Raising a lower bound with T1 and T2 operators, a few at a time: one C–O σ and one π bond and one Cr–H σ bond of CrH(CO)₅⁺ with its Cr–H bond stretched to 2.85 Å

CrH(CO)₅⁺, octahedral at the metal, with its Cr–H bond stretched from 1.65 to 2.85 Å. Bond lengths in Å: C3–O4 1.15. We keep 6 electrons in 6 localized RHF/6-31G orbitals, and freeze the other 88. Filled in the mean field: 1 = σ(C3–O4), 2 = π(C3–O4), 3 = σ(Cr–H). Empty: 4 = π*(C3–O4), 5 = σ*(Cr–H), 6 = σ*(C3–O4).

Let a_p and b_p remove an up and a down electron from orbital p, and E_pq = a_p†a_q + b_p†b_q. Then H = Σ h_pq E_pq + ½ Σ (pq|rs) (E_pq E_rs − δ_qr E_ps) is defined by these rounded integrals, with h_pq = h_qp and (pq|rs) = (qp|rs) = (rs|pq). Any others are set to zero. That can drop small repulsion integrals, apart from their mean field, which we add to h. With that and the rounding, this H is only a model of the active space. Energies are in millihartree.
h11 = −4146, h22 = −3014, h33 = −1314, h44 = −2367, h55 = −1116, h66 = −2187, h13 = −35, h15 = −18, h16 = 275, h24 = 226, h35 = 11, h36 = 20, h56 = 8
(11|11) = 938, (11|22) = 671, (11|33) = 119, (11|44) = 574, (11|55) = 186, (11|66) = 775, (22|22) = 638, (22|33) = 114, (22|44) = 516, (22|55) = 172, (22|66) = 596, (33|33) = 374, (33|44) = 138, (33|55) = 290, (33|66) = 126, (44|44) = 554, (44|55) = 219, (44|66) = 560, (55|55) = 293, (55|66) = 200, (66|66) = 704
(12|12) = 84, (14|14) = 27, (16|16) = 169, (24|24) = 146, (26|26) = 33, (35|35) = 69, (45|45) = 5, (46|46) = 43, (56|56) = 3
(11|13) = 7, (11|15) = 9, (11|16) = −105, (11|24) = −73, (11|35) = 9, (11|36) = −7, (11|56) = 11, (22|13) = 5, (22|15) = 4, (22|16) = −101, (22|24) = −119, (22|35) = 9, (22|36) = −6, (22|56) = 8, (33|16) = 8, (33|24) = 15, (33|35) = −46, (33|36) = 6, (33|56) = −7, (44|13) = 3, (44|16) = 12, (44|24) = 22, (44|35) = 15, (44|36) = −7, (44|56) = 12, (55|16) = 20, (55|24) = 32, (55|35) = 3, (66|13) = 5, (66|15) = 6, (66|16) = −56, (66|24) = −35, (66|35) = 11, (66|36) = −8, (66|56) = 14
(12|14) = −7, (12|26) = −16, (12|45) = −4, (12|46) = 50, (14|26) = 28, (14|45) = −5, (14|46) = 8, (16|24) = 119, (16|56) = 4, (24|35) = 3, (24|56) = 3, (26|45) = −3, (35|36) = −3, (45|46) = −5

E₀ is the lowest energy of this finite-basis H for 6 electrons with total spin 0. ⟨H⟩ is linear in the moments γ_pq = ⟨E_pq⟩ and Γ(pq|rs) = ⟨E_pq E_rs⟩ − δ_qr γ_ps, the spin-free one- and two-electron reduced density matrices (RDMs). As H is real, we can take the state to be real, with γ_pq = γ_qp and Γ(pq|rs) = Γ(rs|pq) = Γ(qp|sr). Minimizing ⟨H⟩ over all values of the moments that meet a chosen set of necessary conditions is a semidefinite program, and gives a lower bound (the variational 2-RDM method, or bootstrap).

Our operators are the excitations E_pq, the triplet excitations M_pq = √6 b_p†a_q, the singlet pairs S_pq = b_q a_p + b_p a_q, the triplet pairs T_pq = √6 a_q a_p, the hole pairs S† and T†, and c_p = √2 a_p and c†. The square roots only clear fractions. Averaging a state over all directions of its spin leaves γ and Γ unchanged, so we always do so, for trial states too. Then γ and Γ determine the averages of our operators' products, through ⟨a_p†a_q⟩ = γ_pq/2, ⟨a_p†b_r†b_s a_q⟩ = [2Γ(pq|rs) + Γ(ps|rq)]/6 and ⟨a_p†a_r†a_s a_q⟩ = [Γ(pq|rs) − Γ(ps|rq)]/6, and the same with a and b exchanged.

The N-representability conditions that we impose are:
- Sum rules, two for the number of electrons and one for the total spin: Σ γ_pp = 6, Σ_r Γ(pq|rr) = 5γ_pq and Σ_r Γ(pr|rq) = −γ_pq.
- The square O†O has ⟨O†O⟩ ≥ 0 for every real combination O of the operators in a chosen basis, so that their moment matrix ⟨A†B⟩ is positive semidefinite. It has a block for each type of operator, and the constant 1 counts as type E. Complete blocks give the P (S, T), Q (S†, T†) and G (E, M) conditions.

For a cubic operator O, the three-body terms cancel in the anticommutator {O†, O} = O†O + OO†, which we take as its square. So ⟨{O†, O}⟩ ≥ 0 is one more condition on the same moments (Erdahl). Cubic operators in the basis get blocks of their own, with entries ⟨{A†, B}⟩. The blocks Ec and Ma hold the products E_pq c_r (spin 1/2) and M_pq a_r (spin 3/2), and if complete they give the T2 condition. Sc and Ta hold S_pq c_r (spin 1/2) and T_pq a_r (spin 3/2), and give T1. Not all are independent, as S_pq c_r + S_qr c_p + S_rp c_q = 0.

This H is small enough to diagonalize, so we do that first. To make a trial state, we take the main kets of the exact lowest state, and optimize and round their amplitudes. This trial state, which we don't normalize, gives an upper bound. In its kets, pq creates the singlet pair a_p†b_q† + a_q†b_p†, and pp creates a_p†b_p†.
ψ = 1000|11 22 33⟩ − 140|11 33 44⟩ − 85|11 22 55⟩ + 44|11 24 33⟩ − 44|22 33 66⟩ − 29|16 24 33⟩ + 17|12 33 46⟩ − 15|11 33 66⟩ + 11|11 44 55⟩ + 10|16 33 44⟩ + 9|33 44 66⟩ − 8|22 33 44⟩ + 6|11 22 35⟩ + 5|11 22 56⟩ + 4|22 55 66⟩ − 3|16 22 33⟩ − 2|11 24 35⟩ − 2|11 24 55⟩ + 2|16 24 55⟩ + |11 55 66⟩ − |12 33 45⟩ − |12 46 55⟩ − |16 44 55⟩ + |24 33 66⟩
Its energy is U ≈ −11601.858, and its correlation energy, counted from its first ket, is 52. The orbitals hold 1.99, 1.95, 1.99, 0.05, 0.01 and 0.01 electrons. By the gap we mean U minus the lower bound, and by a gain or loss a rise or fall of the lower bound. We also use E₀ to judge our progress and decide when to stop.

We start with every linear and quadratic operator in the basis. The bound is then −11603.059.

At each step we look for single operators or small groups that would rule out the current minimizer, and shortlist them, mainly by cheap estimates that use ψ. We try each candidate by solving again, and keep the one that raises the bound most per operator. Those that we show or work through are picked afterwards: the winner, and a sample that favours large gains and violations. Choices are made before rounding, and ties or very near ties are broken arbitrarily. Gains, losses and computed bounds follow from the rounded gaps, so a very small gain or loss shows as zero. Moments, matrix entries, weights and other diagnostics are each rounded from unrounded values, so they can disagree in the last digits, or show as zero when small. Numbers are computed in floating point unless they are called proved. Proved bounds are rounded outwards, and the windows between them come from the printed numbers, as do percentages. By the minimizer we mean the optimal moments, taken near their analytic centre if they aren't unique.

The dual solution is a certificate: it writes ⟨H⟩ as the bound plus nonnegative terms, such as weighted squares. A term's slack is its value in ψ, so the slacks add up to the gap and show where the bound, or ψ, falls short. In a tight certificate, an operator's square can therefore have a large weight only if the operator nearly annihilates ψ. A certificate's split into squares isn't unique, so squares that we quote in different places can come from different splits. If a square averages to −v at the minimizer, forcing it up to zero should raise the bound by about kv²/2, where k is its stiffness. A new operator often gains more than that, since it allows other squares too. One extra solve gives the stiffness of every square: 1/k = gᵀ(∇²Φ)⁻¹g, where g is the gradient of that average with respect to the independent moments, and Φ = −μ Σ log det is the interior-point solver's barrier, summed over the blocks and scalar inequalities, at the central path's point with μ = gap/200.

Step 1. The gap is 1.201. We try 24 candidates, and show 8.
Terms with most slack, taking at most one from each block: the square of E16 + 0.82 E24 + 0.38 E55 − 0.79 + … with weight 309 has 0.31; the square of M66 + 0.85 M11 + 0.56 M44 + 0.43 M22 + … with weight 106 has 0.16; the square of T16† + 0.65 T24† + … with weight 186 has 0.07.
The off-diagonal moments that lower the minimizer's energy most, relative to ψ, are Γ(22|24) = 0.089 (0.085 in ψ; coefficient −238 in ⟨H⟩, counting every term with this moment), Γ(16|24) = −0.148 (−0.145 in ψ; coefficient 238 in ⟨H⟩), Γ(16|16) = −0.092 (−0.088 in ψ; coefficient 169 in ⟨H⟩) and Γ(14|26) = 0.010 (0.023 in ψ; coefficient 56 in ⟨H⟩).
add | lowest eigenvector of the enlarged matrix | eigenvalue −v | eigenvector's square in ψ | k | kv²/2 | gain
E65c3 | E65c3 | −0.0020 | 0.00028 | 2800 | 0.006 | 0.007
M11a4, M64a6 | 0.9 M64a6 − 0.5 M11a4 | −0.0037 | 0.00049 | 30000 | 0.21 | 0.193
M21a4, M41a4, M61a6 | 0.9 M61a6 + 0.4 M41a4 − 0.1 M21a4 | −0.0033 | 0.00032 | 44000 | 0.24 | 0.178
M41a6 | M41a6 | −0.0028 | 0.0018 | 11000 | 0.043 | 0.048
S11c6, S22c6, S26c4 | 0.8 S26c4 − 0.6 S11c6 + 0.2 S22c6 | −0.0041 | 0.00034 | 15000 | 0.13 | 0.089
S33c5 | S33c5 | −0.00089 | 0.00021 | 36000 | 0.014 | 0.027
S44c2 | S44c2 | −0.0025 | 0.0022 | 5700 | 0.018 | 0.017
T12a6 | T12a6 | −0.0022 | 0.00014 | 31000 | 0.075 | 0.112
We keep T12a6, which takes three electrons from σ(C3–O4), π(C3–O4) and σ*(C3–O4).

Step 2. The gap is 1.089. We try 27 candidates, and show 7.
Slack in each block or other part of the certificate, leaving out any that rounds to zero: E 0.73, M 0.19, S 0.01, S† 0.08, T† 0.06, Ta 0.02.
The minimizer has Γ(11|66) = 0.0061 (0.0074 in ψ). For A = S11c6,
⟨{A†, A}⟩ = 8 − 8γ11 − 4γ66 + 4Γ(11|11) + 4Γ(11|66) = −0.0009
So O = A has ⟨{O†, O}⟩ = −0.00090, against 0.0024 in ψ.
Adding S11c6 would give the enlarged matrix the lowest eigenvalue −0.00087, whose eigenvector's square has stiffness 18000, which suggests a gain of 0.007. It gains 0.007.
Other candidates:
add | eigenvector | −v | in ψ | k | kv²/2 | gain
E63c5 | E63c5 | −0.0026 | 0.00014 | 2800 | 0.009 | 0.004
M21a6, M64a6 | 0.9 M21a6 − 0.3 M64a6 | −0.0029 | 0.00023 | 26000 | 0.11 | 0.145
M43a5 | M43a5 | −0.0023 | 0 | 12000 | 0.032 | 0.042
S36c5 | S36c5 | −0.0028 | 0.00013 | 2500 | 0.010 | 0.004
T14a6 | T14a6 + … | −0.0014 | 0.00001 | 83000 | 0.081 | 0.111
T23a5 | T23a5 − 0.03 T12a6 | −0.0014 | 0.00001 | 84000 | 0.082 | 0.111
We keep T14a6, which takes three electrons from σ(C3–O4), π*(C3–O4) and σ*(C3–O4). Since T14a6 takes an electron from the nearly empty σ*(C3–O4), and its adjoint puts an electron into the nearly full σ(C3–O4), both nearly annihilate ψ, and its square averages to about 0 there. The new certificate has T14a6 in the square of T14a6 + 0.04 T12a6, with weight 153, and its cross terms with T14a6 supply −14 of the coefficient −14 of Γ(12|41) in ⟨H⟩.

Step 3. The gap is 0.978. We try 27 candidates, and show 4.
Gains from some candidates: M21a6 and M22a4 → 0.041; S14c6 and S22c4 → 0.025; S36c5 → 0.002; T12a5 → 0.030.
A larger group can help where its members can't. So when progress is slow, we may also add many of a block's operators at once, and repeatedly drop those that the certificate needs least. Of the groups along the way that are small enough for one step (never over 14) and keep over 15% of the gain that the pruning starts with, we take the one that gains most per operator. Blocks that are hardly violated or lack fewer than four operators are left out. A dash means that the operators added gain too little to be worth pruning, or that pruning left no such group. In blocks Ec, Ma and Sc the pruning starts from only 64 of the missing operators.
block | lowest eigenvalue if complete | missing operators | gain from all | group left by pruning | its gain | per operator
Ec | −0.0073 | 216 | 0.934 | E11c4, E12c1, E14c1, E16c2, E21c6, E24c2, E26c1, E44c2, E44c4 | 0.261 | 0.029
Ma | −0.0078 | 90 | 0.577 | M11a4, M21a2, M21a6, M41a2, M61a6 | 0.215 | 0.043
Sc | −0.0091 | 90 | 0.583 | S11c2, S14c6, S22c4, S26c1, S44c2, S46c1 | 0.209 | 0.035
Ta | −0.0011 | 18 | 0.077 | T12a5, T14a5, T25a6 | 0.065 | 0.022
We keep M11a4, M21a2, M21a6, M41a2 and M61a6.

Step 4. The gap is 0.763. We try 30 candidates, and show 8.
Slack by part: E 0.49, M 0.04, S 0.03, S† 0.07, T† 0.07, Ma 0.04, Ta 0.02.
The minimizer has Γ(22|36) = −0.011 (0.000 in ψ; coefficient −12 in ⟨H⟩). For A = M21a6, B = M11a4 and C = M21a3,
⟨{A†, A}⟩ = 3γ22 − 2Γ(11|22) + Γ(11|66) − Γ(12|21) − Γ(16|61) − 2Γ(22|66) − Γ(26|62) = 0.00131
⟨{A†, B}⟩ = −2Γ(12|64) − Γ(14|62) = 0.0056, ⟨{B†, B}⟩ = 3γ11 − 3Γ(11|11) − Γ(11|44) − 2Γ(14|41) = 0.024
⟨{A†, C}⟩ = Γ(11|36) − Γ(13|61) − 2Γ(22|36) − Γ(23|62) = 0.0095, ⟨{B†, C}⟩ = −2Γ(12|34) − Γ(14|32) = −0.002, ⟨{C†, C}⟩ = 3γ22 − 2Γ(11|22) + Γ(11|33) − Γ(12|21) − Γ(13|31) − 2Γ(22|33) − Γ(23|32) = 0.14
So O = A − 0.2B − 0.07C has ⟨{O†, O}⟩ = −0.00067, against 0.00087 in ψ.
Adding M21a3 would give eigenvalue −0.00066 and stiffness 18000, so we expect 0.004. It gains 0.011.
Other candidates:
add | eigenvector | −v | in ψ | k | kv²/2 | gain
E13c5 | E13c5 | −0.00058 | 0.00018 | 1900 | <0.001 | 0.000
M11a6 | 0.6 M11a6 + 0.6 M61a6 − 0.5 M21a2 − 0.03 M41a2 | −0.00042 | 0.00077 | 35000 | 0.003 | 0.006
M22a4 | 0.9 M21a6 − 0.3 M11a4 − 0.3 M22a4 | −0.00013 | 0.00019 | 550000 | 0.005 | 0.009
M31a6 | 0.7 M31a6 − 0.5 M21a2 + 0.4 M61a6 + … | −0.0030 | 0.0018 | 970 | 0.004 | 0.004
M62a4 | 0.9 M62a4 + 0.5 M21a2 − 0.2 M61a6 + … | −0.0016 | 0.00016 | 12000 | 0.015 | 0.034
T12a5 | T12a6 + 0.2 T14a6 + 0.09 T12a5 | −0.00035 | 0.000085 | 140000 | 0.009 | 0.023
T35a6 | T35a6 | −0.00067 | 0 | 16000 | 0.004 | 0.004
We keep M62a4, which takes two electrons from π(C3–O4) and π*(C3–O4) and puts one into σ*(C3–O4). Since M62a4 takes an electron from the nearly empty π*(C3–O4), and its adjoint takes an electron from the nearly empty σ*(C3–O4), both nearly annihilate ψ, and its square averages to only 0.0017 there. The new certificate has M62a4 in the square of M61a6 − 0.82 M21a2 − 0.39 M62a4 − 0.04 M41a2, with weight 73, and its cross terms with M62a4 supply 6.4 of the coefficient 16 of Γ(14|64) in ⟨H⟩.

Step 5. The gap is 0.729. We try 31 candidates, and show 7.
Terms with most slack: the square of E16 + 0.65 E24 + 0.37 E55 − 0.93 + … with weight 356 has 0.25; the square of T16† + 0.58 T24† + … with weight 149 has 0.07.
Gains from some candidates: E13c5 → 0.001; M12a4 → 0.020; M31a6 → 0.003; M44a6 → 0.015; T12a5 → 0.028; T15a6 → 0.001; T23a4 → 0.001.
We again add many operators at once and prune them. In blocks Ec, Ma and Sc the pruning starts from only 64 of the missing operators.
block | lowest eigenvalue if complete | missing operators | gain from all | group left by pruning | its gain | per operator
Ec | −0.0056 | 216 | 0.685 | E11c1, E11c6, E16c1, E22c1, E24c1, E26c2, E26c4, E33c1, E33c6, E41c4, E42c1, E44c6, E46c2, E62c4 | 0.055 | 0.0039
Ma | −0.0065 | 84 | 0.328 | M11a6, M12a6, M42a6, M44a6 | 0.099 | 0.025
Sc | −0.0068 | 90 | 0.334 | S22c1, S24c6, S44c1, S44c6, S66c1 | 0.138 | 0.028
Ta | −0.0018 | 18 | 0.070 | T12a5, T23a4 | 0.029 | 0.015
We keep T12a5, which takes three electrons from σ(C3–O4), π(C3–O4) and σ*(Cr–H).

Step 6. The gap is 0.701. We try 32 candidates, and show 6.
Gains from some candidates: M11a6, M42a6 and M44a6 → 0.065; M12a4 → 0.018; M55a6 → 0.001; S11c6, S22c6 and S26c4 → 0.016; S45c3 → 0.002; T13a4 → 0.007.
We again add many operators at once and prune them. In blocks Ec, Ma and Sc the pruning starts from only 64 of the missing operators.
block | lowest eigenvalue if complete | missing operators | gain from all | group left by pruning | its gain | per operator
Ec | −0.0059 | 216 | 0.657 | E11c1, E11c6, E21c4, E22c1, E22c6, E24c6, E26c2, E26c4, E41c4, E44c1, E44c6, E62c4 | 0.071 | 0.0059
Ma | −0.0061 | 84 | 0.305 | M11a6, M12a6, M41a6, M42a6, M44a6, M61a2, M62a6 | 0.177 | 0.025
Sc | −0.0062 | 90 | 0.309 | S22c1, S22c6, S24c1, S24c6, S44c6, S66c1 | 0.148 | 0.025
Ta | −0.0018 | 17 | 0.042 | – | – | –
We keep M11a6, M12a6, M41a6, M42a6, M44a6, M61a2 and M62a6.

Step 7. The gap is 0.524. We try 49 candidates, and show 10.
Slack by part: E 0.36, M 0.02, S 0.01, S† 0.06, T 0.01, T† 0.02, Ma 0.04.
Terms with most slack: the square of E16 + 0.58 E24 + 0.33 E55 − 0.75 + … with weight 404 has 0.24.
The minimizer has Γ(45|54) = −0.0015 (−0.0003 in ψ; coefficient 5 in ⟨H⟩) and Γ(33|44) = 0.0981 (0.0967 in ψ). For A = E45c3,
⟨{A†, A}⟩ = 2γ44 − Γ(33|44) + Γ(33|55) + 2Γ(45|54) = −0.00049
So O = A has ⟨{O†, O}⟩ = −0.00049, against 0.00010 in ψ.
Adding E45c3 would give eigenvalue −0.00049 and stiffness 2700, so we expect less than 0.001. It gains 0.001.
Other candidates:
add | eigenvector | −v | in ψ | k | kv²/2 | gain
M24a6 | 0.7 M21a2 + 0.6 M11a6 − 0.4 M42a6 + 0.05 M24a6 + … | −0.00039 | 0.000083 | 83000 | 0.006 | 0.011
M24a6, M31a6, M32a4 | 0.7 M31a6 − 0.5 M21a2 + 0.4 M42a6 + 0.3 M32a4 + … | −0.0023 | 0.00044 | 1100 | 0.003 | 0.019
M31a6, M32a4 | 0.7 M31a6 − 0.5 M21a2 + 0.4 M32a4 − 0.2 M44a6 + … | −0.0019 | 0.00067 | 1000 | 0.002 | 0.009
M52a4 | 0.6 M52a4 − 0.5 M44a6 + 0.5 M11a6 − 0.3 M21a2 + … | −0.0014 | 0.00090 | 2200 | 0.002 | 0.006
M52a4, M55a6 | 0.5 M55a6 + 0.5 M52a4 − 0.4 M44a6 + 0.4 M11a6 + … | −0.0024 | 0.00080 | 1500 | 0.004 | 0.009
M55a6 | 0.7 M55a6 + 0.6 M11a6 − 0.4 M44a6 + 0.2 M42a6 + … | −0.0011 | 0.00017 | 2500 | 0.002 | 0.002
T12a4, T15a6 | 0.9 T15a6 + 0.4 T12a4 | −0.0011 | 0.0017 | 2100 | 0.001 | 0.002
T13a6, T23a4, T35a6 | 0.9 T23a4 − 0.4 T35a6 + 0.3 T13a6 | −0.0018 | 0.00064 | 3000 | 0.005 | 0.010
T25a6 | 0.9 T12a6 + 0.5 T14a6 + 0.06 T12a5 − 0.04 T25a6 | −0.00019 | 0.00013 | 150000 | 0.003 | 0.006
We keep M24a6, which takes two electrons from π*(C3–O4) and σ*(C3–O4) and puts one into π(C3–O4).

Step 8. The gap is 0.513. We try 48 candidates, and show 9.
The minimizer has Γ(11|44) = 0.0932 (0.0900 in ψ). For A = M12a4, B = M11a6, C = M61a6 and D = M21a2,
⟨{A†, A}⟩ = 3γ11 − 2Γ(11|22) − 2Γ(11|44) − Γ(12|21) − Γ(14|41) + Γ(22|44) − Γ(24|42) = 0.00149
⟨{A†, B}⟩ = Γ(12|64) − Γ(14|62) = −0.00222, ⟨{B†, B}⟩ = 3γ11 − 3Γ(11|11) − Γ(11|66) − 2Γ(16|61) = 0.00335
⟨{A†, C}⟩ = 0, ⟨{B†, C}⟩ = 3γ16 − 3Γ(11|16) − 3Γ(16|66) = −0.00002, ⟨{C†, C}⟩ = 3γ66 − Γ(11|66) − 2Γ(16|61) − 3Γ(66|66) = 0.0037
⟨{A†, D}⟩ = 3Γ(12|14) = 0.00140, ⟨{B†, D}⟩ = −2Γ(12|26) − Γ(16|22) = −0.00445, ⟨{C†, D}⟩ = −Γ(22|66) − 2Γ(26|62) = 0.0060, ⟨{D†, D}⟩ = 3γ22 − Γ(11|22) − 2Γ(12|21) − 3Γ(22|22) = 0.0216
So O = A + 0.9B − 0.3C + 0.2D has ⟨{O†, O}⟩ = −0.00035, against 0.000046 in ψ.
Adding M12a4 would give eigenvalue −0.00025 and stiffness 61000, so we expect 0.002. It gains 0.008.
Other candidates:
add | eigenvector | −v | in ψ | k | kv²/2 | gain
E45c3 | E45c3 | −0.00060 | 0.00010 | 2700 | <0.001 | 0.001
M14a6 | 0.7 M11a4 + 0.6 M41a6 + 0.2 M12a6 + 0.009 M14a6 + … | −0.00024 | 0.000079 | 190000 | 0.005 | 0.008
M22a6 | 0.9 M11a6 − 0.2 M44a6 + 0.2 M22a6 − 0.2 M21a2 + … | −0.00016 | 0.000030 | 380000 | 0.005 | 0.008
M31a6 | 0.6 M31a6 − 0.6 M21a2 + 0.5 M42a6 − 0.2 M61a6 + … | −0.0016 | 0.0010 | 1900 | 0.002 | 0.004
M61a5 | 0.9 M61a6 − 0.4 M21a2 − 0.3 M11a6 + 0.05 M61a5 + … | −0.00012 | 0.000056 | 420000 | 0.003 | 0.008
T12a4, T15a6, T24a5 | 0.9 T15a6 + 0.4 T12a4 − 0.3 T24a5 | −0.0016 | 0.00059 | 3200 | 0.004 | 0.010
T13a6, T23a4 | 0.9 T23a4 + 0.3 T13a6 | −0.0011 | 0.00069 | 3900 | 0.002 | 0.005
T25a6 | 0.9 T12a6 + 0.5 T14a6 + 0.06 T12a5 − 0.04 T25a6 | −0.00026 | 0.00018 | 110000 | 0.004 | 0.009
We keep T25a6, which takes three electrons from π(C3–O4), σ*(Cr–H) and σ*(C3–O4).

Step 9. The gap is 0.504. We try 48 candidates, and show 6.
The minimizer has γ44 = 0.0503 (0.0486 in ψ). For A = T23a4, B = T13a6 and C = T35a6,
⟨{A†, A}⟩ = 6 − 3γ22 − 3γ33 − 3γ44 + Γ(22|33) + Γ(22|44) − Γ(23|32) − Γ(24|42) + Γ(33|44) − Γ(34|43) = −0.0004
⟨{A†, B}⟩ = Γ(12|64) − Γ(14|62) = −0.0022, ⟨{B†, B}⟩ = 6 − 3γ11 − 3γ33 − 3γ66 + Γ(11|33) + Γ(11|66) − Γ(13|31) − Γ(16|61) + Γ(33|66) − Γ(36|63) = 0.005
⟨{A†, C}⟩ = −Γ(25|46) + Γ(26|45) = 0.0012, ⟨{B†, C}⟩ = 3γ15 + Γ(13|35) − Γ(15|33) − Γ(15|66) + Γ(16|65) = 0.0006, ⟨{C†, C}⟩ = 6 − 3γ33 − 3γ55 − 3γ66 + Γ(33|55) + Γ(33|66) − Γ(35|53) − Γ(36|63) + Γ(55|66) − Γ(56|65) = 0.001
So O = A + 0.4B − 0.4C has ⟨{O†, O}⟩ = −0.0024, against 0.00072 in ψ.
Adding T13a6, T23a4 and T35a6 would give eigenvalue −0.0017 and stiffness 3300, so we expect 0.005. They gain 0.011, and separately they gain 0.000, 0.000 and 0.000.
Other candidates:
add | eigenvector | −v | in ψ | k | kv²/2 | gain
M14a6 | 0.7 M11a4 + 0.6 M41a6 + 0.2 M12a6 + 0.009 M14a6 + … | −0.00024 | 0.000079 | 180000 | 0.005 | 0.007
M22a4 | 0.7 M41a6 + 0.4 M21a6 − 0.4 M11a4 + 0.3 M22a4 + … | −0.000064 | 0.00011 | 390000 | 0.001 | 0.002
M51a6 | 0.7 M11a6 − 0.5 M51a6 − 0.5 M44a6 − 0.1 M61a6 + … | −0.0017 | 0.00084 | 2700 | 0.004 | 0.007
S33c5 | S33c5 | −0.00039 | 0.00021 | 32000 | 0.002 | 0.002
T14a5 | 0.9 T14a6 + 0.4 T12a6 + 0.3 T14a5 − 0.1 T25a6 + … | −0.00051 | 0.00063 | 32000 | 0.004 | 0.011
We keep T14a5, which takes three electrons from σ(C3–O4), π*(C3–O4) and σ*(Cr–H). The new certificate has T14a5 in the square of T14a6 + 0.38 T12a6 + 0.14 T14a5 − 0.06 T25a6 + …, with weight 49, and its cross terms with T14a5 supply 14 of the coefficient 22 of Γ(11|56) in ⟨H⟩.

Step 10. The gap is 0.493. We try 48 candidates, and show 9.
(a) The minimizer has Γ(11|44) = 0.0930 (0.0900 in ψ). For A = M12a4, B = M11a6 and C = M41a2,
⟨{A†, A}⟩ = 3γ11 − 2Γ(11|22) − 2Γ(11|44) − Γ(12|21) − Γ(14|41) + Γ(22|44) − Γ(24|42) = 0.00118
⟨{A†, B}⟩ = Γ(12|64) − Γ(14|62) = −0.00216, ⟨{B†, B}⟩ = 3γ11 − 3Γ(11|11) − Γ(11|66) − 2Γ(16|61) = 0.00336
⟨{A†, C}⟩ = 3Γ(14|14) = −0.042, ⟨{B†, C}⟩ = −2Γ(14|26) − Γ(16|24) = 0.103, ⟨{C†, C}⟩ = 3γ44 + Γ(11|22) − 2Γ(11|44) − Γ(12|21) − Γ(14|41) − 2Γ(22|44) − Γ(24|42) = 5.81
So O = A + 0.8B − 0.01C has ⟨{O†, O}⟩ = −0.00035, against 0.00013 in ψ.
Adding M12a4 would give eigenvalue −0.00037 and stiffness 47000, so we expect 0.003. It gains 0.010.
(b) The minimizer has γ44 = 0.0502 (0.0486 in ψ) and Γ(45|54) = −0.0011 (−0.0003 in ψ; coefficient 5 in ⟨H⟩). For A = S45c3, B = S35c4 and C = S26c3,
⟨{A†, A}⟩ = 4 − 2γ33 − 2γ44 − 2γ55 + Γ(33|44) + Γ(33|55) + 2Γ(44|55) + 2Γ(45|54) = −0.0002
⟨{A†, B}⟩ = −2 + γ33 + γ44 + γ55 − Γ(33|55) + Γ(34|43) − Γ(35|53) − Γ(44|55) − Γ(45|54) = 0.0011, ⟨{B†, B}⟩ = 4 − 2γ33 − 2γ44 − 2γ55 + Γ(33|44) + 2Γ(33|55) + 2Γ(35|53) + Γ(44|55) = 0.0009
⟨{A†, C}⟩ = 2Γ(24|65) + 2Γ(25|64) = 0.0012, ⟨{B†, C}⟩ = −Γ(24|65) − Γ(25|64) = −0.0006, ⟨{C†, C}⟩ = 4 − 2γ22 − 2γ33 − 2γ66 + Γ(22|33) + 2Γ(22|66) + 2Γ(26|62) + Γ(33|66) = 0.008
So O = A − 0.6B − 0.2C has ⟨{O†, O}⟩ = −0.0015, against 0.0010 in ψ.
Adding S26c3, S35c4 and S45c3 would give eigenvalue −0.0010 and stiffness 1000, so we expect 0.001. They gain 0.001.
Gains from other candidates: M11a2 and M52a5 → 0.006; M22a6 → 0.007; M33a6 → 0.002; M51a6 → 0.008; S33c5 → 0.003; T24a5 and T24a6 → 0.001; T45a6 → 0.006.
We keep M12a4, which takes two electrons from π(C3–O4) and π*(C3–O4) and puts one into σ(C3–O4).

Step 11. The gap is 0.483. We try 48 candidates, and show 10.
The minimizer has γ15 = 0.0028 (0.0001 in ψ; coefficient −36 in ⟨H⟩) and Γ(14|41) = −0.0493 (−0.0479 in ψ; coefficient 27 in ⟨H⟩). For A = M11a6, B = M44a6, C = M51a6 and D = M24a6,
⟨{A†, A}⟩ = 3γ11 − 3Γ(11|11) − Γ(11|66) − 2Γ(16|61) = 0.0033
⟨{A†, B}⟩ = −Γ(11|44) − 2Γ(14|41) = 0.0058, ⟨{B†, B}⟩ = 3γ44 − 3Γ(44|44) − Γ(44|66) − 2Γ(46|64) = 0.0222
⟨{A†, C}⟩ = 3γ15 − 3Γ(11|15) − 2Γ(15|66) − Γ(16|65) = 0.0014, ⟨{B†, C}⟩ = −2Γ(14|45) − Γ(15|44) = −0.0030, ⟨{C†, C}⟩ = 3γ55 − 2Γ(11|55) + Γ(11|66) − Γ(15|51) − Γ(16|61) − 2Γ(55|66) − Γ(56|65) = 0.0034
⟨{A†, D}⟩ = −Γ(11|24) − 2Γ(12|41) = 0.001, ⟨{B†, D}⟩ = 3γ24 − 3Γ(24|44) − 2Γ(24|66) − Γ(26|64) = 0.264, ⟨{C†, D}⟩ = −2Γ(14|25) − Γ(15|24) = −0.001, ⟨{D†, D}⟩ = 3γ22 − 2Γ(22|44) − 2Γ(22|66) − Γ(24|42) − Γ(26|62) + Γ(44|66) − Γ(46|64) = 5.81
So O = A − 0.7B − 0.7C + 0.03D has ⟨{O†, O}⟩ = −0.0029, against 0.0016 in ψ.
Adding M51a6 would give eigenvalue −0.0017 and stiffness 3100, so we expect 0.004. It gains 0.007.
Other candidates:
add | eigenvector | −v | in ψ | k | kv²/2 | gain
M11a2, M31a4 | 0.7 M41a6 − 0.6 M11a2 − 0.3 M21a6 − 0.3 M11a4 + … | −0.00032 | 0.00022 | 62000 | 0.003 | 0.008
M21a4 | 0.7 M11a6 − 0.5 M12a4 − 0.3 M21a4 − 0.3 M21a2 + … | −0.00015 | 0.000024 | 160000 | 0.002 | 0.002
M52a4 | 0.6 M12a4 + 0.6 M52a4 + 0.4 M11a6 − 0.2 M21a2 + … | −0.0013 | 0.00085 | 4100 | 0.003 | 0.011
M52a4, M55a6 | 0.5 M55a6 + 0.5 M52a4 + 0.4 M11a6 + 0.3 M12a4 + … | −0.0021 | 0.00085 | 2400 | 0.005 | 0.012
M55a6 | 0.7 M55a6 + 0.6 M11a6 − 0.4 M44a6 − 0.1 M12a4 + … | −0.0010 | 0.00015 | 2100 | 0.001 | 0.001
S33c5 | S33c5 | −0.00031 | 0.00021 | 34000 | 0.002 | 0.002
S35c4, S45c3 | 0.9 S45c3 − 0.5 S35c4 | −0.0011 | 0.00045 | 1000 | 0.001 | 0.001
T12a4, T15a6, T24a5 | 0.8 T15a6 + 0.5 T12a4 − 0.3 T24a5 | −0.0017 | 0.00054 | 3400 | 0.005 | 0.009
T45a6 | 0.7 T14a6 − 0.6 T12a6 + 0.2 T14a5 − 0.008 T45a6 + … | −0.00020 | 0.00040 | 180000 | 0.004 | 0.007
We keep M52a4, which takes two electrons from π(C3–O4) and π*(C3–O4) and puts one into σ*(Cr–H).

Step 12. The gap is 0.472. We try 48 candidates, and show 6.
add | eigenvector | −v | in ψ | k | kv²/2 | gain
M11a2 | 0.6 M21a6 + 0.6 M11a2 − 0.5 M41a6 − 0.2 M62a6 + … | −0.00020 | 0.000052 | 210000 | 0.004 | 0.006
M11a2, M42a4, M52a5 | 0.6 M52a5 − 0.6 M11a2 − 0.4 M42a4 + 0.2 M62a6 + … | −0.0011 | 0.00013 | 2800 | 0.002 | 0.010
M31a6 | 0.6 M21a2 − 0.6 M31a6 − 0.4 M42a6 + 0.2 M44a6 + … | −0.0015 | 0.00092 | 1500 | 0.002 | 0.003
S13c5 | S13c5 | −0.00043 | 0.000088 | 1500 | <0.001 | 0.000
S33c5 | S33c5 | −0.00026 | 0.00021 | 33000 | 0.001 | 0.001
T45a6 | 0.7 T12a6 − 0.7 T14a6 − 0.2 T14a5 + 0.007 T45a6 + … | −0.00019 | 0.00023 | 260000 | 0.005 | 0.007
We keep T45a6, which takes three electrons from π*(C3–O4), σ*(Cr–H) and σ*(C3–O4). The new certificate has T45a6 in the square of T12a6 − 0.86 T14a6 − 0.13 T14a5 + 0.005 T45a6 + …, with weight 44.

Step 13. The gap is 0.465. We try 48 candidates, and show 10.
add | eigenvector | −v | in ψ | k | kv²/2 | gain
E45c3 | E45c3 | −0.00063 | 0.00010 | 3400 | 0.001 | 0.001
M11a2 | 0.6 M21a6 + 0.6 M11a2 − 0.5 M41a6 − 0.2 M62a6 + … | −0.00020 | 0.000053 | 210000 | 0.004 | 0.007
M31a4 | 0.9 M41a6 − 0.3 M62a6 − 0.2 M11a4 − 0.06 M31a4 + … | −0.000090 | 0.00031 | 77000 | <0.001 | 0.001
M31a6 | 0.6 M31a6 − 0.6 M21a2 + 0.4 M42a6 − 0.2 M44a6 + … | −0.0016 | 0.0010 | 1500 | 0.002 | 0.004
M55a6 | 0.7 M55a6 + 0.6 M11a6 − 0.4 M44a6 + 0.09 M52a4 + … | −0.0013 | 0.00018 | 2600 | 0.002 | 0.002
S13c5 | S13c5 | −0.00051 | 0.000088 | 1500 | <0.001 | 0.001
S33c5 | S33c5 | −0.00033 | 0.00021 | 34000 | 0.002 | 0.002
T13a4 | T14a6 − 0.2 T12a6 + 0.1 T14a5 + 0.04 T13a4 + … | −0.00020 | 0.00029 | 86000 | 0.002 | 0.005
T15a6, T24a5, T35a6 | 0.9 T15a6 + 0.4 T35a6 − 0.3 T24a5 | −0.0014 | 0.00060 | 3900 | 0.004 | 0.005
T15a6, T35a6 | 0.9 T15a6 + 0.5 T35a6 | −0.00063 | 0.0016 | 2600 | 0.001 | 0.001
We keep M11a2, which takes two electrons from σ(C3–O4) and π(C3–O4) and puts one into σ(C3–O4).

At steps 4 and 7 we also tried adding many operators at once and pruning them, but got no better small group. With 23 operators added, the bound is −11602.316 and the gap is 0.458. We stop here, after trying two more steps and undoing them, because they gain little per operator. The first one's best candidate, M61a5, would gain only 0.005. Adding many operators at once and pruning them gives no better small group.

To judge what completing one block would gain, we can add up kv²/2 over the negative eigenvectors that it would have at the last minimizer:
block | lowest eigenvalue | Σ kv²/2 | gain
Ec | −0.0040 | 0.24 | 0.414
Ma | −0.0030 | 0.036 | 0.066
Sc | −0.0027 | 0.035 | 0.079
Ta | −0.0013 | 0.011 | 0.010
Completing every cubic block would leave a gap of 0.043.

To see which of the first 12 choices still matter, we take each out of the final basis in turn:
operators | gain when added | loss if removed now
T12a6 | 0.112 | 0.043
T14a6 | 0.111 | 0.025
M11a4, M21a2, M21a6, M41a2, M61a6 | 0.215 | 0.243
M62a4 | 0.034 | 0.007
T12a5 | 0.028 | 0.029
M11a6, M12a6, M41a6, M42a6, M44a6, M61a2, M62a6 | 0.177 | 0.193
M24a6 | 0.011 | 0.023
T25a6 | 0.009 | 0.016
T14a5 | 0.011 | 0.014
M12a4 | 0.010 | 0.024
M52a4 | 0.011 | 0.012
T45a6 | 0.007 | 0.008

The sum-of-squares certificate for the conditions that we chose, rounded to rational numbers and verified in exact arithmetic, proves E₀ ≥ −11602.317. These are some of its main squares:
weight | operator | slack
753 | E16 + 0.25 E24 + 0.15 E44 − 0.34 + … | 0.162
134 | S22† − 0.27 S24† + 0.13 S44† − 0.09 S16† + … | 0.016
100 | M11a6 + 0.47 M12a4 − 0.38 M44a6 + 0.14 M42a6 + … | 0.004
93 | M21a6 − 0.53 M11a4 − 0.26 M62a6 + 0.21 M11a2 + … | 0.003
71 | M21a2 − 0.78 M61a6 − 0.31 M42a6 + 0.18 M62a4 + … | 0.014
22 | M41a6 − 0.82 M11a4 − 0.55 M11a2 − 0.32 M12a6 + … | 0.004
To see why S22† and S44† go together, note that S22†|11 33 44⟩ = S44†|11 22 33⟩. These kets have amplitudes −140 and 1000 in ψ, so they cancel in S22† + 0.14 S44†. Its square averages to 0.0016 in ψ, against 0.078 for S22† alone.

With the trial state, we have proved −11602.317 ≤ E₀ ≤ −11601.858, a window of 0.459, or 0.88% of ψ's correlation energy. Our earlier diagonalization gave E₀ ≈ −11601.894, so the lower bound is off by 0.423 and the upper by 0.036.